The ground-state spin of spins 1 and 3/2 on a pair of butterflies sharing a wing tip

Sites 1, 2, 5, 6 have spin s = 1; sites 3, 4, 7 have spin s = 3/2. H = Σ J Sᵢ·Sⱼ over 10 bonds:
J = 3 on 1–3, 1–4, 2–3, 2–4, 4–5, 4–6, 5–7, 6–7
J = 1 on 1–2, 5–6
Without diagonalizing, which total spin from 1/2 to 17/2 has the least energy E(S)? M is the total Sᶻ.

Bounds are rounded outwards (lower ones down, upper ones up). Differences and the percentage come from the printed bounds.

Lieb–Mattis fails on the loop 1–2–3–1, with its 3 antiferromagnetic bonds. A best collinear state turns 3, 4, 7 down and frustrates 1–2, 5–6, for an energy −38 + 2×2 = −34 and |M| = 1/2.

S(A) sums the spins on the sites A, and a ⊗ b → c gives the sizes of two spins and of their sum. In a coupled state Sᵢ acts as gᵢS(A) (projection theorem), with g = 1 at first. Joining A to B adds the energy K times the product S(A)·S(B), where K = Σ J gᵢgⱼ over the bonds between them:
  Align S(1,2) to 2: g = 1/2, inner bonds 1×1 = 1.
  Align S(3,4) to 3: g = 1/2.
  Align S(5,6) to 2: g = 1/2, inner bonds 1×1 = 1.
  S(1,2) with S(3,4), 2 ⊗ 3 → 1: product (2 − 6 − 12)/2 = −8, K = 4×3×(1/2)×(1/2) = 3, energy −24; g scales by (6 − 8)/2 = −1 and 2.
  S(1,2,3,4) with S₇, 1 ⊗ 3/2 → 5/2: product (8.75 − 2 − 3.75)/2 = 1.5, K = 0, energy 0; g scales by (2 + 1.5)/8.75 = 2/5 and 3/5.
  S(1,2,3,4,7) with S(5,6), 5/2 ⊗ 2 → 1/2: product (0.75 − 8.75 − 6)/2 = −7, K = 2×3×(2/5)×(1/2) + 2×3×(1/2)×(3/5) = 3, energy −21.
So min E ≤ 2×1 − 24 − 21 = −43, with S = 1/2. A matrix-product state certifies E(1/2) ≤ −44.538. Any sector with a lower bound above that is out.

Split H − 5.2M into solvable pieces, whose minima add up to a lower bound. M′ is a piece's own M:
  0.7 S₃·S(1,2) − 1.1M′ is least at 3/2 ⊗ 2 → 3/2: 0.7×(−3) − 1.1×(3/2) = −3.75; likewise S₇·S(5,6)
  1.7 S₄·S(1,2,5,6) is least at 3/2 ⊗ 4 → 5/2: 1.7×(−7.5) = −12.75
  0.5 S(1,2,3)² − 1.5M′ is least at spin 1/2: 0.5×0.75 − 1.5×(1/2) = −0.375; likewise S(5,6,7)²
  1.3 S(1,2)·S(3,4) − 2.6M′ is least at 2 ⊗ 3 → 1: 1.3×(−8) − 2.6×1 = −13; likewise S(4,7)·S(5,6)
Bonds in several pieces get their full J: 1.3 + 1 + 0.7 = 3 on 1–3; 1.7 + 1.3 = 3 on 1–4 (and bonds equivalent by symmetry). The pieces' fields total 2.6 + 1.5 + 1.1 = 5.2 on 1, 2, 3, 5, 6, 7; 2×2.6 = 5.2 on 4. Subtract the squares' s(s+1) terms, 7.75. The sum is −2×3.75 − 12.75 − 2×0.375 − 2×13 − 7.75 = −54.75, so at M = S, E(S) ≥ −54.75 + 5.2S. That reaches −44.538 at S ≈ 1.96, and excludes S ≥ 5/2.

A moment bound minimizes ⟨H⟩ requiring only ⟨O†O⟩ ≥ 0 for spin polynomials O of a given degree (at degree 3, scalars and vectors on connected sites), and that S² acts as S(S+1) in the moments used. Optimality adds two facts about a sector's lowest state: ⟨[H, Sᵢ·Sⱼ×Sₖ]⟩ = 0, and ⟨[O, [H, O]]⟩ ≥ 0 for O = Σ c Sᵢ·Sⱼ. Certified bounds on E(S) (costs are for S = 1/2), with a dash where one wasn't run:
S | multiplets | degree 1 (7 moments, <0.1 s) ≥ | degree 2 (61, <0.1 s) ≥ | + optimality (61, 0.1 s) ≥ | + degree 3 (169, 0.2 s) ≥ | trial ≤
1/2 | 102 | −61.072 | −44.606 | −44.589 | −44.542 | −44.538
3/2 | 168 | −58.360 | −41.850 | −41.785 | −41.528 | −41.480
5/2 | 181 | −53.825 | −37.069 | – | – | –
The spins not listed are already excluded.

Degree 1 removes none; degree 2 removes S = 3/2. E(1/2) is enclosed to 0.004 (0.0090% of 44.538). So the ground state has S = 1/2, as the collinear state suggests. The lowest level of another spin lies between −41.528 + 44.538 = 3.01 and −41.48 + 44.542 = 3.062 higher.

Uncertified, symmetrized ⟨Sᵢ·Sⱼ⟩ at S = 1/2 in the last relaxation (trial state in brackets), for one bond of each symmetry class: 1.00 (1.00) on 1–2, −2.10 (−2.10) on 1–3, −1.78 (−1.78) on 1–4.